Weighted clusters for the spin-1/2 XY model in a field on a six-coordinated tetragonal net, J = (1, 1), Δ = 0, h = 1.5

Spins 1/2 sit on an infinite six-coordinated tetragonal net. Its 3D cell has eight sites (A1 to A8), and A2(0,1,0) is A2 shifted by (0,1,0) cells. Each cell's 24 bonds form two symmetry classes:
class 1, J₁ = 1: A1–A2, A1–A2(0,1,0), A1–A3, A1–A3(1,0,0), A2–A5, A2–A5(1,0,0), A3–A5, A3–A5(0,1,0), A4–A6, A4–A6(0,−1,0), A4–A7, A4–A7(1,0,0), A6–A8, A6–A8(1,0,0), A7–A8, A7–A8(0,−1,0) (making sheets)
class 2, J₂ = 1: A1–A4, A1–A4(0,1,1), A2–A7(1,0,0), A2–A7(0,0,1), A3–A6(−1,0,0), A3–A6(0,0,1), A5–A8, A5–A8(0,−1,1) (making chains)
H = Σ J (SˣᵢSˣⱼ + SʸᵢSʸⱼ + Δ SᶻᵢSᶻⱼ) − h Σ Sᶻᵢ counts each bond once, with Δ = 0, h = 1.5 and ħ = 1. Bound the ground-state energy per site, e.

Bounds are rounded outwards (lower ones down, upper ones up), and a tiny safety margin can shift even round values. Unless stated otherwise, gaps and percentages come from the printed numbers.

Let t₁, t₂ be the means of ⟨SˣSˣ + SʸSʸ⟩ over each class, z₁, z₂ those of ⟨SᶻSᶻ⟩ over each class and m that of ⟨Sᶻ⟩ over the sites. Then e = 2t₁ + t₂ − 1.5 m. Let each bond take the field 0.25 |J| from each end. One bond splits by its total Sᶻ, with levels −0.5, 0.5, −0.25, 0.25. Term by term, e ≥ −3 × 0.5 = −1.5000.

Any state bounds e from above. These repeat a unit along the given cell vectors, perhaps with commuting or disjoint gates on top, so that interval arithmetic can evaluate them on the infinite lattice.
optimized unit | repeated by | e ≤
eight unentangled spins | (1,0,0) (0,1,0) (0,0,1) | −0.9375 + 10⁻⁶
eight spins with 24 commuting gates exp(−iθSᶻSᶻ), one a bond, in local axes | (1,0,0) (0,1,0) (0,0,1) | −0.9579
one 16-site cluster | (1,1,0) (1,0,−1) (1,−1,0) | −0.9504
one 16-site cluster joined by four 4-site gates | (1,0,0) (0,1,1) (0,1,−1) | −0.9578

For Anderson's cluster bound, spread one cell's total couplings, 16 for t₁, 8 for t₂, 0 for z₁, 0 for z₂ and −12 for m, over the matching terms in a cluster, to make an operator W. Averaged over its symmetry copies, ⟨W⟩ = 8e in the ground state, so e ≥ λ/8 for its lowest eigenvalue λ. The weights can be tuned, and other terms added with weights that cancel over equivalent places, since neither changes that average. These are six of 50 clusters tried with tuned weights, each the best trade-off of bound and simplicity in its size range, except V, picked as a weaker contrast:
I, A1 with four of its six neighbours: A1, A3, A3(1,0,0), A4, A4(0,1,1)
II, A1 with its six neighbours: A1, A3, A3(1,0,0), A2, A2(0,1,0), A4, A4(0,1,1)
III, A1 with its six neighbours and two further sites: A1, A3, A3(1,0,0), A2, A2(0,1,0), A4, A4(0,1,1), A7, A7(1,1,1)
IV, A1 with its six neighbours and four further sites: A1, A3, A3(1,0,0), A2, A2(0,1,0), A4, A4(0,1,1), A5, A5(1,1,0), A7(1,0,0), A7(0,1,1)
V, a class-1 square with eight of its 16 neighbours: A1, A2, A5, A3, A4, A8, A6(0,0,1), A7(0,0,1), A6(−1,0,0), A7(1,0,0), A4(0,1,1), A8(0,−1,1)
VI, A1 with its six neighbours and six further sites: A1, A3, A3(1,0,0), A2, A2(0,1,0), A4, A4(0,1,1), A6, A6(0,0,1), A5, A5(1,1,0), A5(1,0,0), A5(0,1,0)

The table has certified lower bounds on e, with the number of free weights in brackets. The gap is from a row's best bound to the best trial state's energy, relative to that energy's magnitude, 0.9579.
cluster | sites | bonds by class | equal weights | tuned weights | added pair terms | added three-site terms | gap | seconds
I | 5 | 2+2 | −1.2406 | −1.0779 (2) | none free | none free | 13% | 0.2
II | 7 | 4+2 | −1.1481 | −1.0358 (5) | none free | none free | 8.1% | 0.4
III | 9 | 6+2 | −1.1271 | −1.0168 (8) | −1.0118 (10) | −1.0117 (18) | 5.6% | 1
IV | 11 | 10+4 | −1.0567 | −1.0104 (15) | −1.0059 (23) | −1.0058 (71) | 5.0% | 15
V | 12 | 8+8 | −1.0548 | −1.0175 (6) | −1.0168 (8) | −1.0166 (21) | 6.1% | 3
VI | 13 | 14+4 | −1.0507 | −1.0014 (20) | −0.9963 (44) | not run | 4.0% | 11
On VI, tuned weights close 53% of the gap from −1.0507 and added pair terms 5.5%. The 11 sites of IV beat the 12 of V by 0.0108.

Number the sites of III from 1 to 9. Each row's terms share its weight evenly.
for | terms | equal weight | mean in a ground state of that W | tuned weight
t₁ | 1–2, 1–3 | 16/3 | −0.199 | 5.4
t₁ | 1–4, 1–5 | 16/3 | −0.199 | 5.4
t₁ | 6–8, 7–9 | 16/3 | −0.233 | 5.2
t₂ | 1–6, 1–7 | 8 | −0.290 | 8
z₁ | 1–2, 1–3 | 0 | −0.018 | 2
z₁ | 1–4, 1–5 | 0 | −0.018 | 2
z₁ | 6–8, 7–9 | 0 | −0.004 | −4
z₂ | 1–6, 1–7 | 0 | −0.059 | 0
m | 1 | −4/3 | 0.026 | −6.2
m | 2, 3 | −8/3 | 0.382 | −1.7
m | 4, 5 | −8/3 | 0.382 | −1.7
m | 6, 7 | −8/3 | 0.143 | −2.1
m | 8, 9 | −8/3 | 0.330 | −0.3
Equal weights let m be 0.026 on site 1 but 0.382 on the equivalent site 2. Tuning gives these two terms the weights −6.2 and −0.85, and both means become 0.208 in a mixture of the tuned W's lowest states. For total Sᶻ = 1/2, 3/2, 5/2, 7/2, 9/2, W's lowest levels are −7.8631, −8.1328, −8.1359, −7.7522, −6.0000, and no other sector goes below the least of them. With these rounded weights, interval Cholesky factorization proves W ≥ −8.1359, so e ≥ −1.0170. The table's −1.0168 comes from a separate certificate, with the weights tuned to seven decimals.

That optimum still tells apart operators that the lattice makes equivalent. Added terms equalize the sets (a) and (b) in turn.
set | added terms | mean just before its turn | weight
(a) | SˣSˣ + SʸSʸ on 1–8, 1–9 | 0.200 | −4.46
(a) | SˣSˣ + SʸSʸ on 2–6, 3–7 | 0.227 | 4.46
(b) | Sᶻ₁Sᶻ₈, Sᶻ₁Sᶻ₉ | 0.034 | −2.91
(b) | Sᶻ₂Sᶻ₆, Sᶻ₃Sᶻ₇ | 0.040 | 2.91
The 13 earlier weights are now 9.55, 5.94, 0.51, 8, −1.9, 2.08, −0.18, 0, −6.74, −1.4, −1.88, −1.62, −0.36. With this rounding, W ≥ −8.0937, so e ≥ −1.0118, a gain of 0.0052. With unrounded weights, the two steps bring 66% and 34% of the gain.

The best lower bound is the table's entry for VI with added pair terms, whose certificate isn't printed. So −0.9963 ≤ e ≤ −0.9579, which is 0.0204 to 0.0588 below the unentangled state's −0.9375. Diagonalizing 16 sites with periods (1,1,0) (1,−1,0) (0,0,1) gives an uncertified −0.9842.
uncertified mean | optimum of cluster VI | best trial state | difference × coefficient in e
t₁ | −0.2250 | −0.2034 | 0.0432
t₂ | −0.2323 | −0.2034 | 0.0289
z₁ | 0.0190 | 0.0402 | 0.0000
z₂ | 0.0150 | 0.0402 | 0.0000
m | 0.2092 | 0.2318 | −0.0339
The last column adds up to 0.0382, which differs from cluster VI's gap of 0.0384 owing to rounding.

Retuning cluster IV, without added terms, at other values of h gives these bounds, beside some of its uncertified means:
h | e ≥ | m
0 | −0.8478 | 0.00
0.5 | −0.8662 | 0.06
1 | −0.9213 | 0.14
2 | −1.1343 | 0.31
2.5 | −1.2967 | 0.38
3.5 | −1.7501 | 0.50
Used as a trial state at another h, the original ground state has energy e + (−m)(h − 1.5), which can't be below that row's bound. Since e ≤ −0.9579, h = 2.5 gives m ≤ (−1.2967 + 0.9579)/(−1) ≤ 0.339 and h = 0.5 gives m ≥ (−0.8662 + 0.9579)/1 ≥ 0.091.